Bounding an observable with 2-RDM conditions: one C=N bond and one lone pair of 1-azabutadiene with its C2–C3–N–H9 dihedral at 30°

1-azabutadiene (C₃H₅N, SMILES C=CC=N, with its heavy atoms numbered from the left), turned about its C3–N bond so that the dihedral C2–C3–N–H9 is 30° (from 0°). Bond lengths in Å: C3–N 1.26. We keep 6 electrons in 5 atom-centred combinations of RHF/6-31G* orbitals, and freeze the other 24. They are 1 = sp(C3→N), 2 = sp(N→C3), 3 = sp(N), 4 = p(C3), 5 = p(N).

H = Σ h_pq E_pq + ½ Σ (pq|rs)(E_pq E_rs − δ_qr E_ps), where E_pq = a_p†a_q + b_p†b_q, and a and b annihilate up and down electrons. Our bounds are for this finite model, defined by these rounded integrals, with h_pq = h_qp, (pq|rs) = (qp|rs) = (rs|pq) and all others zero. Repulsion integrals under 3 were replaced by their mean field. All energies are in millihartree.
h11 = −2790, h22 = −3646, h33 = −3206, h44 = −2321, h55 = −3146, h12 = −715, h13 = −41, h14 = −2, h15 = −10, h23 = −162, h24 = −7, h25 = 5, h34 = 13, h35 = 7, h45 = −127
(11|11) = 829, (11|22) = 599, (11|33) = 406, (11|44) = 622, (11|55) = 446, (22|22) = 1012, (22|33) = 649, (22|44) = 431, (22|55) = 723, (33|33) = 740, (33|44) = 321, (33|55) = 618, (44|44) = 607, (44|55) = 356, (55|55) = 698
(12|12) = 18, (13|13) = 18, (14|14) = 77, (15|15) = 6, (23|23) = 49, (24|24) = 3, (25|25) = 84, (34|34) = 3, (35|35) = 68, (45|45) = 7
(11|12) = 35, (11|13) = −61, (11|15) = 8, (11|23) = 12, (11|35) = 5, (11|45) = −3, (22|12) = 21, (22|13) = −10, (22|23) = 24, (22|35) = 4, (22|45) = −7, (33|12) = −10, (33|13) = 34, (33|15) = −3, (33|23) = 25, (33|25) = 7, (33|45) = −17, (44|12) = 8, (44|13) = −41, (44|14) = 5, (44|15) = 6, (44|23) = 13, (44|35) = 4, (44|45) = −10, (55|13) = 12, (55|15) = −3, (55|23) = 16, (55|25) = −5, (55|35) = −8, (55|45) = −13
(12|13) = −7, (12|45) = 7, (14|15) = 11, (14|24) = 4, (14|25) = 25, (14|34) = −9, (14|35) = 10, (15|24) = 3, (15|25) = 7, (15|35) = 8, (23|25) = 3, (23|35) = 3, (24|25) = 5, (25|34) = −5, (25|35) = 39, (34|35) = −6

We want two-sided bounds on A = n5, the number of electrons in p(N), in the lowest singlet. Which conditions matter for it? The variational 2-RDM (two-electron reduced density matrix) lower bound, or bootstrap, is a semidefinite program. Its unknowns are the one- and two-body moments (expectation values), and it minimizes ⟨H⟩ under conditions that the true state meets. The moments that it finds, the minimizer, need not be those of any state. They can be taken real, and averaged over spin rotations. We start with the sum rules ⟨N⟩ = 6, ⟨E_pq N⟩ = 6⟨E_pq⟩ and ⟨S²⟩ = 0, and with ⟨O†O⟩ ≥ 0 for every O that removes two electrons (the P condition), adds two (Q) or moves one (G). To bound A, we minimize ⟨A⟩ or ⟨−A⟩ instead, with the ceiling ⟨H⟩ ≤ −12158.04, which is just above the energy of the trial state. At each step we try further conditions, going on to larger ones, up to a limit, if none gains much. We shortlist them by their results, and from that list keep the cheapest that narrows the range at least three quarters as much as the best. Tables also give the gain in the energy bound.

For orbital 1, say, α1 = a1†a1, β1 = b1†b1, α1′ = 1 − α1, n1 = E11, m1 = 2 − n1, q1 = n1 − 1, S1 is its spin, and s1 projects on single occupation. A configuration lists the number of electrons in each orbital. We compare with a trial state, here the lowest singlet eigenvector, at −12158.051. Its main configurations, with their weights rounded down, are 11211 34.9%, 02211 18.6%, 11202 13.9%, 20211 10.1%, 20202 6.2%, 11220 5.3%. Numbers are computed in floating point unless they are called proved. Proved bounds are rounded outwards. Unproved energies and gains can be off by 1 in their last digit, as we round them so that they add up. Working uses the printed numbers, an expectation value given without working uses the unrounded moments, and a 0 may be a small number rounded.

The trial state has ⟨A⟩ = 1.1447. Adding λA to H, made Hermitian, would change its energy by λ⟨A⟩ − ½χλ² to second order, with χ = 1.38 per hartree. So actual states with a small extra energy g can shift ⟨A⟩ by about √(2χg). P, Q and G bound the energy by −12159.542, which is g = 1.502 below the ceiling, and that suggests a range of ±0.0644. Diagonalizing H + λA for all λ shows that actual singlet states within that g shift it by −0.0643 and +0.0646 at most.

Step 1. The range is 1.0798 to 1.2081, a width of 0.1283. We always look at the end that is further from the trial state's value. Here that is the lower end, the minimizer of ⟨A⟩. We show a few of the moments, rounded, in units of 10⁻⁴. We mostly pick ones that differ a lot from the trial state's, or that A or a test below depends on.
moment | meaning | trial state | minimizer
n5 | electrons in p(N) | 11447 | 10798
q2 | excess electrons in sp(N→C3) | 1057 | 1198
q4 | excess electrons in p(C3) | −1434 | −786
q5 | excess electrons in p(N) | 1447 | 798
s1 | sp(C3→N) singly occupied | 5435 | 5470
E13 | an electron from sp(N) to sp(C3→N) | 33 | 80
E54n5 | an electron from p(C3) to p(N), times electrons in p(N) | 5606 | 5177
Against the trial state, the minimizer changes the terms of H that move no electrons by −4.10. Among the others, it saves most on moving an electron from sp(N) to sp(C3→N) (−0.67), then two electrons from sp(C3→N) and sp(N→C3) to p(C3) and p(N) (−0.36), then a pair from sp(N) to p(N) (−0.21).

In the first two steps we search separately for broken equations ⟨[H, E_pq]⟩ = 0, and may reserve a numbered test for one of them, even if other kinds of test promise more. To find the other numbered tests, we scan thousands of simple inequalities at the minimizer, and pick a few that it breaks, favouring short ones with a large estimated gain.

(1) An eigenstate's energy doesn't change to first order when p(C3) is rotated into p(N), so ⟨[H, E54]⟩ = 0. We write out the commutator's largest terms, with the moments as plain numbers, and add the others last.
⟨[H, E54]⟩ = ⟨−417 E54 + 328 E54n5 + 237 E54m4 + 81 E24E52 + 292 E54q2 − 71 E14E51 − 176 E54q1 + …⟩ = −417(0.928) + 328(0.5177) + 237(0.5178) + 81(−0.5161) + 292(0.1154) − 71(−0.4116) − 176(−0.1151) + 9.41 ≈ −43.67, which is impossible.

(2) X = q1 + q2, the electrons in sp(C3→N) and sp(N→C3) less 2, takes integer values, so X² ≥ X.
⟨X⟩ = ⟨q1 + q2⟩ = −1179 + 1198 = 19
⟨X²⟩ = ⟨2 − s1 − s2 + 2 q1q2⟩ = 20000 − 5470 − 5468 + 2(−4524) = 14
⟨½X(X − 1)⟩ = ½(14) − ½(19) = −2.5, which is impossible. The trial state gives 8.1.

Erdahl's T1 condition is ⟨O†O + OO†⟩ ≥ 0 for any sum O of products of three annihilators. The three-body terms cancel. T2 is like T1, but for products of a creator followed by two annihilators. T2′ extends T2 by letting each of its two squares add its own single annihilators, on any of the same orbitals, to O. Braces limit O to some orbitals. Three sets in braces give the orbitals for each of O's three factors. A triangle inequality says that the probabilities of an occupation pattern on three spin orbitals and of its opposite have a nonnegative sum. The Brillouin conditions are ⟨[H, E_pq]⟩ = 0, which holds in any eigenstate.
A condition's cost is its number of Lagrange multipliers: one for an equation or inequality, and r(r + 1)/2 for each spin block with r rows, which makes 1000 for P, Q and G.
To search for good orbitals for a type of condition, we estimate the gains of many choices for the end that we look at, solve with up to three of the most promising, and list the best for that end. Other candidates may just take the orbitals of a numbered test. In all we solve with 11 conditions, and list 7.
condition | cost | energy gain | least ⟨A⟩ | greatest ⟨A⟩ | width
(1) alone | 1 | 0.000 | 1.1180 | 1.1702 | 0.0522
Brillouin conditions | 10 | 0.000 | 1.1277 | 1.1581 | 0.0304
(2) for every choice of orbitals | 10 | 0.017 | 1.0803 | 1.2080 | 0.1277
T1 on {1,2}{4,5}{4,5} | 39 | 0.024 | 1.0801 | 1.2074 | 0.1273
T2 on {1,2} | 39 | 0.000 | 1.0798 | 1.2081 | 0.1283
T2′ on {1,2} | 81 | 0.000 | 1.0798 | 1.2081 | 0.1283
all triangle inequalities | 240 | 0.000 | 1.0798 | 1.2081 | 0.1283
The Brillouin conditions close 0% of the energy gap, but 76% of the range. We keep (1) alone.

Step 2. We look at the lower end, the minimizer of ⟨A⟩.
moment | meaning | trial state | minimizer
n5 | electrons in p(N) | 11447 | 11180
q1 | excess electrons in sp(C3→N) | −1042 | −1384
q2 | excess electrons in sp(N→C3) | 1057 | 1404
E13 | an electron from sp(N) to sp(C3→N) | 33 | 149
E51E42 | electrons from sp(C3→N) to p(N) and from sp(N→C3) to p(C3) | 160 | 89

(3) An eigenstate's energy doesn't change to first order when sp(N→C3) is rotated into sp(C3→N), so ⟨[H, E12]⟩ = 0.
⟨[H, E12]⟩ = ⟨509 E21 − 377 E21n2 − 194 E21m1 − 704.5 q2 + 704.5 q1 − 78 E51E25 − 277 E21q5 + …⟩ = 509(0.9747) − 377(0.5642) − 194(0.5637) − 704.5(0.1404) + 704.5(−0.1384) − 78(−0.5426) − 277(0.1233) + (−36.33) ≈ −50.51, which is impossible.

Doublet or quartet limits O to that spin.
We solve with 9 conditions, and list 5.
condition | cost | energy gain | least ⟨A⟩ | greatest ⟨A⟩ | width
(3) alone | 1 | 0.000 | 1.1261 | 1.1610 | 0.0349
Brillouin conditions | 10 | 0.000 | 1.1277 | 1.1581 | 0.0304
quartet T2 on {1,2,3} | 45 | 0.002 | 1.1181 | 1.1702 | 0.0521
T2 on {4,5}†{2}{1,2,3,5} | 126 | 0.064 | 1.1189 | 1.1699 | 0.0510
T1 on {2,5}{1,2,5}{1,4,5} | 146 | 0.022 | 1.1186 | 1.1700 | 0.0514
We keep (3) alone.

Step 3. We look at the lower end, the minimizer of ⟨A⟩. The unit is now 10⁻⁵.
moment | meaning | trial state | minimizer
n5 | electrons in p(N) | 114471 | 112608
s1 | sp(C3→N) singly occupied | 54349 | 54896
s4 | p(C3) singly occupied | 63883 | 67271
S4·S5 | spin correlation of p(C3) and p(N) | −47767 | −50277
E13 | an electron from sp(N) to sp(C3→N) | 333 | 1902

(4) This tests the amplitude for moving two electrons from sp(N) to sp(C3→N) and sp(N→C3) with the T1 operators u = a1b1a2, v = a1a2b2 and w = a1a3b3, writing (u,v) for ⟨u†v + vu†⟩.
(u,u) = ⟨α1β1α2 + α1′β1′α2′⟩ = ⟨1 − α1 − β1 − α2 + α1β1 + α1α2 + β1α2⟩ = 38
(v,v) = ⟨α1α2β2 + α1′α2′β2′⟩ = ⟨1 − α1 − α2 − β2 + α1α2 + α1β2 + α2β2⟩ = 38
(w,w) = ⟨α1α3β3 + α1′α3′β3′⟩ = ⟨α1 − α1α3′ − α1β3′ + α3′β3′⟩ = 44493
(u,v) = ⟨b2†b1 − b2†b1α1 − b2†b1α2⟩ = −25
(u,w) = ⟨−a2†b1†b3a3⟩ = −887
(v,w) = ⟨a2†b2†b3a3⟩ = −712
For O = 20u + 18v + w, (O,O) = 400(38) + 324(38) + 44493 + 720(−25) + 40(−887) + 36(−712) = −7107, which is impossible. The trial state gives 42386.

We can ask that a few orbitals have a positive reduced density matrix, with only the electron numbers and spins that the other orbitals can complete. Its higher moments are new unknowns, shared with any other condition on those orbitals.
We solve with 28 conditions, and list 10. From a long list like this one we also drop some at random, but never the best of all for that end.
condition | cost | energy gain | least ⟨A⟩ | greatest ⟨A⟩ | width
Brillouin conditions | 10 | 0.000 | 1.1277 | 1.1581 | 0.0304
T1 on {1}{2,3}{1,2,3} | 22 | 0.047 | 1.1264 | 1.1609 | 0.0345
T2 on {1,2} | 39 | 0.000 | 1.1261 | 1.1610 | 0.0349
quartet T2 on {1,2,3} | 45 | 0.002 | 1.1261 | 1.1610 | 0.0349
all triangle inequalities | 240 | 0.000 | 1.1261 | 1.1610 | 0.0349
density matrix of {1,2,3,4} | 475 | 0.939 | 1.1325 | 1.1557 | 0.0232
T2′ on {1,2,3} | 606 | 0.182 | 1.1272 | 1.1606 | 0.0334
all of T1 | 875 | 0.992 | 1.1346 | 1.1538 | 0.0192
quartet T2 | 1275 | 1.079 | 1.1358 | 1.1531 | 0.0173
T2′ on {1,2,4,5}†{1,4}{1,2,3} | 1695 | 0.542 | 1.1310 | 1.1580 | 0.0270
The Brillouin conditions close 0% of the energy gap, and 13% of the range. We keep all of T1.

Step 4. We look at the lower end, the minimizer of ⟨A⟩. The unit is now 10⁻⁴.
moment | meaning | trial state | minimizer
n5 | electrons in p(N) | 11447 | 11346
s4 | p(C3) singly occupied | 6388 | 6564
S4·S5 | spin correlation of p(C3) and p(N) | −4777 | −4908
E13 | an electron from sp(N) to sp(C3→N) | 33 | 137
E53 | an electron from sp(N) to p(N) | 59 | −5

The stability condition is ⟨[O†, [H, O]]⟩ ≥ 0 for every combination O of the E_pq, which keeps N and S and so can't lower the energy.
We solve with 15 conditions, and list 8.
condition | cost | energy gain | least ⟨A⟩ | greatest ⟨A⟩ | width
Brillouin conditions | 10 | 0.000 | 1.1357 | 1.1522 | 0.0165
density matrix of {1,2,3} | 91 | 0.029 | 1.1350 | 1.1537 | 0.0187
T1 on {1,2,3,4} | 220 | 0.000 | 1.1346 | 1.1538 | 0.0192
all triangle inequalities | 240 | 0.000 | 1.1346 | 1.1538 | 0.0192
density matrices of {1,2,3}, {1,2,4} and {1,2,5} | 273 | 0.047 | 1.1352 | 1.1535 | 0.0183
stability condition | 325 | 0.000 | 1.1346 | 1.1538 | 0.0192
density matrix of {2,3,4,5} | 475 | 0.263 | 1.1379 | 1.1513 | 0.0134
T2 on {1,2,3}†{1,2,3}{1,2,5} | 1074 | 0.006 | 1.1348 | 1.1538 | 0.0190
We keep the density matrix of {2,3,4,5}.

Step 5. We look at the lower end, the minimizer of ⟨A⟩. The unit is now 10⁻⁵.
moment | meaning | trial state | minimizer
n5 | electrons in p(N) | 114471 | 113794
s5 | p(N) singly occupied | 63887 | 65004
S4·S5 | spin correlation of p(C3) and p(N) | −47767 | −48602
E13 | an electron from sp(N) to sp(C3→N) | 333 | 1071
E53 | an electron from sp(N) to p(N) | 586 | 118

We solve with 20 conditions, and list 10.
condition | cost | energy gain | least ⟨A⟩ | greatest ⟨A⟩ | width
Brillouin conditions | 10 | 0.000 | 1.1388 | 1.1502 | 0.0114
density matrix of {1,2,5} | 91 | 0.019 | 1.1383 | 1.1510 | 0.0127
density matrix of {1,2,3,5} | 475 | 0.227 | 1.1428 | 1.1465 | 0.0037
T2′ on {1,2,3} | 606 | 0.001 | 1.1380 | 1.1513 | 0.0133
quartet T2 | 1275 | 0.039 | 1.1386 | 1.1508 | 0.0122
T2 on {1,2,3,4}†{4,5}{1,2,3} | 1476 | 0.011 | 1.1382 | 1.1512 | 0.0130
T2′ on {1,2,3,5} | 2928 | 0.128 | 1.1397 | 1.1498 | 0.0101
T2′ on {2,3,4,5}†{1,2,4}{1,3,5} | 3609 | 0.052 | 1.1387 | 1.1505 | 0.0118
T2 on {1,2,3,4,5}†{1,2,3,4}{1,2,3,4} | 3705 | 0.020 | 1.1383 | 1.1510 | 0.0127
all of T2 | 9150 | 0.232 | 1.1431 | 1.1463 | 0.0032
We keep the density matrix of {1,2,3,5}.

For comparison, we add whole conditions to P, Q and G in place of ours.
condition | cost | energy gap | width | width with the Brillouin conditions too
all of T1 | 875 | 0.499 | 0.0750 | 0.0165
all of T2′ | 10455 | 0.014 | 0.0163 | 0.0036

For the conditions that we kept, the Lagrange multipliers write A and −A as constants plus terms with nonnegative expectation values (sum-of-squares certificates, too long to print). Rounding them and the trial state, checking in exact arithmetic and rounding the result outwards proves 1.1428 ≤ ⟨A⟩ ≤ 1.1466.